Casimir inequalities for a spin-(2, 3/2, ½) Heisenberg strip with three sites, two triangles and two squares per cell

Each cell n ∈ ℤ has spins aₙ, bₙ and cₙ of lengths 2, 3/2 and ½ (ħ = 1), and

H = Σₙ [2 (aₙ·bₙ + aₙ·aₙ₊₁ + bₙ·cₙ + bₙ·aₙ₊₁) + aₙ·cₙ + cₙ·bₙ₊₁].

Bound the ground-state energy per cell, e, in exact rationals by adding angular momenta.

Bounds and percentage ranges are rounded outwards (lower ends down, upper ends up). The gap and percentages come from the printed bounds.

Averaged over n, let x = ⟨aₙ·bₙ⟩, y = ⟨aₙ·cₙ⟩, z = ⟨aₙ·aₙ₊₁⟩, u = ⟨bₙ·cₙ⟩, v = ⟨bₙ·aₙ₊₁⟩ and w = ⟨cₙ·bₙ₊₁⟩, so that e = 2x + y + 2z + 2u + 2v + w. A block here is two groups of spins, with one coupling inside each and one between them. The pairs in a group of total length A add up to [A(A + 1) − Σs(s + 1)]/2, and groups of lengths A ≥ B have a scalar product in [−B(A + 1), AB]. A block's lowest level is a linear inequality on the means, and a linear program combines these.

Single bonds give x ≥ −9/2, y ≥ −3/2, z ≥ −6, u ≥ −5/4, v ≥ −9/2 and w ≥ −5/4, so e ≥ −9 − 3/2 − 12 − 5/2 − 9 − 5/4 = −141/4 = −35.25.

Blocks of three spins:
- With a₁ + b₁ of length ½, 3/2, 5/2 or 7/2, 5 c₁·(a₁ + b₁) + a₁·b₁ is at least −15/4 − 9/2 = −33/4, −25/4 − 3 = −37/4, −35/4 − 1/2 = −37/4 or −45/4 + 3 = −33/4, so x + 5y + 5u ≥ −37/4 (the last optimum had −73/4).
- (a₁ + b₁ + a₂)² ≥ 3/4 (spin ½ or more) puts its three pairs' sum at or above (3/4 − 2×6 − 15/4)/2, so x + z + v ≥ −15/2 (was −15).
- With a₁ + b₁ of length ½, 3/2, 5/2 or 7/2, 7 a₂·(a₁ + b₁) + 4 a₁·b₁ is at least −21/2 − 18 = −57/2, −63/2 − 12 = −87/2, −49 − 2 = −51 or −63 + 12 = −51, so 4x + 7z + 7v ≥ −51 (was −183/2).
- c₁·(b₁ + b₂) ≥ −½×(3 + 1), so u + w ≥ −2 (was −5/2).
Then e = (1/5)(x + 5y + 5u) + (23/15)(x + z + v) + (1/15)(4x + 7z + 7v) + (u + w) ≥ −37/20 − 23/2 − 17/5 − 2 = −75/4 = −18.75. An optimal point is x = −1/2, y = −1, z = −5, u = −3/4, v = −2, w = −5/4. Such blocks of four, five or six gain nothing in x, y, z, u, v and w alone.

Bring in the uncoupled p = ⟨bₙ·bₙ₊₁⟩, q = ⟨aₙ·bₙ₊₁⟩, r = ⟨bₙ·aₙ₊₂⟩ and t = ⟨aₙ·aₙ₊₂⟩, which must cancel in the end:
- With a₁ + b₁ + b₂ + a₃ of length 0, 1, 2, 3, 4, 5, 6 or 7, 2 a₂·(a₁ + b₁ + b₂ + a₃) + a₁·b₁ + a₁·b₂ + a₁·a₃ + b₁·b₂ + b₁·a₃ + b₂·a₃ is at least −39/4, −59/4, −75/4, −79/4, −79/4, −75/4, −67/4 or −55/4, so 3x + 4z + 3v + p + q + r + t ≥ −79/4.
- Of the 16 choices of length for a₁ + b₁ and b₂ + a₃, −5 (a₁ + b₁)·(b₂ + a₃) + 3 a₁·b₁ + 5 b₂·a₃ is least at (½, ½), (7/2, 5/2) and (7/2, 7/2), the first giving −5/4 − 27/2 − 45/2 = −149/4, so 3x + 5v − 5p − 5q − 5r − 5t ≥ −149/4.
Then e = (1/5)(x + 5y + 5u) + (1/2)(3x + 4z + 3v + p + q + r + t) + (1/10)(3x + 5v − 5p − 5q − 5r − 5t) + (u + w) ≥ −37/20 − 79/8 − 149/40 − 2 = −349/20 = −17.45. An optimal point is x = −460/239, y = −257/1195, z = −2372/1195, u = −5/4, v = −3684/1195, w = −3/4, p = 9/4, q = 771/1195, r = −99/1195, t = 2/5.

All two-group blocks of up to six among seven consecutive spins (ordered a₁, b₁, c₁, a₂, …), with 18 unknowns, give e ≥ −17.0799 from 15 inequalities, a separate certificate that is not printed. The uncoupled p, q, r and t were picked with hindsight, by trying subsets of the means in this program's certificate.

From above, take products of blocks in which two groups at full length are coupled to their least total spin. The projection theorem gives the moments, and a bond between blocks has their product. Periods of 1, 2 and 3 cells were searched.
- Single spins, repeated every two cells: point a₁, b₁, b₂ up and c₁, a₂, c₂ down. Then x = (3 − 3)/2 = 0, y = (−1 + 1)/2 = 0, z = −4, u = −3/4, v = (−3 + 3)/2 = 0 and w = −3/4, so e ≤ −41/4 = −10.25.
- Pairs, repeated every two cells: couple b₁ with c₁ to total spin 1, pointing up, so that ⟨b₁·c₁⟩ = −5/4, ⟨bᶻ₁⟩ = 5/4 and ⟨cᶻ₁⟩ = −1/4; likewise b₂ with c₂, pointing up; point a₁ up and a₂ down. Then x = (5/2 − 5/2)/2 = 0, y = (−1/2 + 1/2)/2 = 0, z = −4, u = −5/4, v = (−5/2 + 5/2)/2 = 0 and w = −5/16, so e ≤ −173/16 = −10.8125.
- Up to four spins, repeated every two cells: couple c₁ + a₂ (spin 5/2) with b₁ to total spin 1, pointing down, so that ⟨b₁·c₁⟩ = −21/20, ⟨b₁·a₂⟩ = −21/5, ⟨cᶻ₁⟩ = −7/20, ⟨aᶻ₂⟩ = −7/5 and ⟨bᶻ₁⟩ = 3/4; likewise c₂ + a₃ with b₂, pointing up. Then x = 21/20, y = −49/100, z = −49/25, u = −21/20, v = −21/5 and w = 21/80, so e ≤ −5019/400 = −12.5475.

Numerically, locally translation-invariant density matrices on 7 spins certify e ≥ −15.894 (4 s for the best cluster tried), and a matrix-product state of bond dimension 32 certifies e ≤ −15.419 (3 s). The gap between the rational bounds −17.0799 (from all two-group blocks) and −5019/400 is 4.53, about 29% of |e| ≈ 15.419. By the numerical bounds, the rational lower bound's own error is 26 to 37% of that gap.

The matrix-product state has x = −1.175, y = −0.102, z = −3.040, u = −1.024, v = −2.134, w = −0.572, p = 1.017, q = −0.073, r = 0.269 and t = 2.169 (uncertified). Its excess over −349/20 is the sum of each inequality's slack times its multiplier:

inequality | slack | multiplier | product
x + 5y + 5u ≥ −37/4 | 2.445 | 1/5 | 0.489
3x + 4z + 3v + p + q + r + t ≥ −79/4 | 1.045 | 1/2 | 0.523
3x + 5v − 5p − 5q − 5r − 5t ≥ −149/4 | 6.145 | 1/10 | 0.615
u + w ≥ −2 | 0.404 | 1 | 0.404

These products, from the rounded means, add up to 2.031.

With coupling J on the y and w bonds, e = 2x + Jy + 2z + 2u + 2v + Jw. Keep to coupled pairs. Other blocks then matter too:
- c₁·(a₁ + b₂) ≥ −½×(7/2 + 1), so y + w ≥ −9/4.

J | optimal x, y, z, u, v, w | e ≥
0 to 1 | −1/2, −1/2, −4, −5/4, −3, −3/4 | −35/2 − (5/4)J
1 to 8 | −1/2, −1, −4, −3/4, −3, −5/4 | −33/2 − (9/4)J